²¹N in the p1/2–s1/2–d5/2 shell model with a contact force, spin 5/2

²¹N is modelled as one proton and eight neutrons outside an inert ¹²C core, in the finite basis of the orbits 0p1/2, 1s1/2 and 0d5/2 at ε = 0, 3.1 and 3.9 MeV. They interact only through the contact force −C b³ δ(r₁ − r₂), for oscillator orbitals of length b, with C = 80 MeV for pairs of isospin 0 and 60 MeV for isospin 1. Bound E, the lowest of the 21 levels with spin I = 5/2 and either parity.

After allowing for any numerical error, bounds are rounded outwards (lower ones down, upper ones up). Gaps come from the printed numbers, and each set of other percentages is rounded to sum to 100%, counting any unlisted rest.

Diagonal elements of the interaction V, in MeV:
p1/2–p1/2, J = 0, 1: −1.59, −2.12
p1/2–s1/2, J = 0, 1: −2.33, −1.55 (T = 0) and 0, −0.58 (T = 1)
p1/2–d5/2, J = 2, 3: −2.96, −1.69 (T = 0) and 0, −0.95 (T = 1)
s1/2–s1/2, J = 0, 1: −2.44, −3.25
s1/2–d5/2, J = 2, 3: −0.63, −1.59 (T = 0) and −0.71, 0 (T = 1)
d5/2–d5/2, J = 0…5: −3.00, −2.17, −0.69, −1.22, −0.29, −1.90
Between J = 0 pairs in p1/2, s1/2, d5/2, V ≈ [−1.59, −0.87, −1.92; −0.87, −2.44, −1.03; −1.92, −1.03, −3.00].

Average over all determinants of protons (p1/2)¹, neutrons (p1/2)² (s1/2)² (d5/2)⁴. Pair counts times means of the unrounded V, isospin 0 then 1, are 1.5·(−2.116) + 1.5·(−1.587) for p1/2–p1/2, 1·(−1.746) + 5·(−0.437) for p1/2–s1/2, 2·(−2.222) + 10·(−0.556) for p1/2–d5/2, 1·(−2.441) for s1/2–s1/2, 8·(−0.298) for s1/2–d5/2 and 6·(−0.600) for d5/2–d5/2. With Σε = 21.8, this centroid, taken without regard to spin, is −6.11.

H is the sum over 36 pairs of V + (ε₁ + ε₂)/8, whose lowest eigenvalues, with their (J, T), are at least −4.409 (0⁺, 1), −3.661 (1⁺, 0), −2.476 (2⁻, 0) and −1.956 (1⁺, 0). So E ≥ 36·(−4.409) ≥ −158.73. By Sasaki's bound one pair state holds at most (9 − 1)/2 = 4 pairs, so filling the multiplets gives E ≥ 12·(−4.409) + 12·(−3.661) + 12·(−2.476) ≥ −126.56.

Minimizing ⟨H⟩ over two-body density matrices that obey necessary conditions gives a lower bound. Coupled to good angular momentum, the matrix has 30 entries, with ⟨I²⟩ = 35/4 (which fixes the spin only on average) and ⟨T²⟩ ≥ 63/4. D, Q and G require ⟨O†O⟩ ≥ 0 for O = aa, a†a† and a†a, and T1 and T2 require ⟨O†O + OO†⟩ ≥ 0 for a†a†a† and a†a†a, in blocks labelled by the rank, parity and isospin of O. Where a row's optimum clearly violates a block not yet imposed, one is named. The last row gives up isospin averaging, to fix exactly Z = 1 valence proton.
conditions | blocks, largest size | E ≥ | gap | violated eigenvalue | time
D | 16, 3 | −108.11 | 2018% | G(1⁺, 0): −6.7 | 20 ms
DQ | 32, 3 | −87.32 | 1605% | G(0⁻, 0): −3.5 | 30 ms
DG | 36, 3 | −13.26 | 136% | Q(1⁻, 0): −0.070 | 30 ms
DQG | 52, 3 | −13.20 | 135% | T2(5/2⁺, 1/2): −0.23 | 40 ms
+T1 | 75, 8 | −12.30 | 117% | T2(5/2⁺, 1/2): −0.13 | 80 ms
+T2 | 102, 24 | −10.90 | 89% | – | 0.2 s
+sharp Z | 110, 48 | −8.19 | 35% | – | 1 s
From above, diagonalization in the better parity sector (19 states, 10 ms) gives −6.42. So −8.19 ≤ E ≤ −6.42 MeV, with the lower bound from the +sharp Z row, whose own certificate isn't printed. Gaps to that upper bound are shares of 5.04 MeV, the depth of V's lowest eigenvalue.

In the trial state, the DQG certificate's squares make up its gap of 6.78 MeV (G 88%, D 12%, Q under 1%). Of its 20 G blocks, these matter most. Listed, from unrounded values, are the lowest eigenvalue at the DQ optimum, the MeV lost if the block is dropped, its squares' value in the trial state, and the main transitions in its leading square.
block | eigenvalue | loss | value | transitions
(1⁺, 0) | −3.50 | 6.1 | 1.00 | 55% s1/2→s1/2, 28% p1/2→p1/2, 17% d5/2→d5/2
(3⁺, 0) | −1.45 | 5.9 | 1.33 | 86% d5/2→d5/2, 11% d5/2→s1/2
(2⁻, 0) | −1.45 | 3.9 | 0.28 | 96% d5/2→p1/2, 4% p1/2→d5/2
(3⁻, 0) | −1.45 | 1.8 | 0.95 | 68% d5/2→p1/2, 32% p1/2→d5/2
(2⁺, 0) | −1.45 | 1.0 | 0.62 | 60% d5/2→s1/2, 29% s1/2→d5/2, 11% d5/2→d5/2
(1⁻, 0) | −3.50 | 0.89 | 0.49 | 60% s1/2→p1/2, 40% p1/2→s1/2
(0⁻, 0) | −3.50 | 0.53 | 0.05 | 86% s1/2→p1/2, 14% p1/2→s1/2
(1⁺, 1) | −0.83 | 0.21 | 0.81 | 63% p1/2→p1/2, 30% s1/2→s1/2, 7% d5/2→d5/2

The orbits' occupations (uncertified), and the number of pairs in the fullest J = 0 isotriplet:
optimum | p1/2 | s1/2 | d5/2 | pairs
DQ | 2.00 | 2.00 | 5.00 | 21.45
DQG | 2.36 | 1.96 | 4.68 | 2.12
+T1 | 2.51 | 2.08 | 4.42 | 1.98
+T2 | 2.73 | 1.94 | 4.33 | 1.98
diagonalization | 2.99 | 1.84 | 4.17 | 1.49

With ⟨H⟩ ≤ −6.42 added, the last rung proves that the lowest state has, on average, 2.27 to 3.01 nucleons in p1/2, 0.65 to 2.51 in s1/2 and 3.99 to 5.53 in d5/2.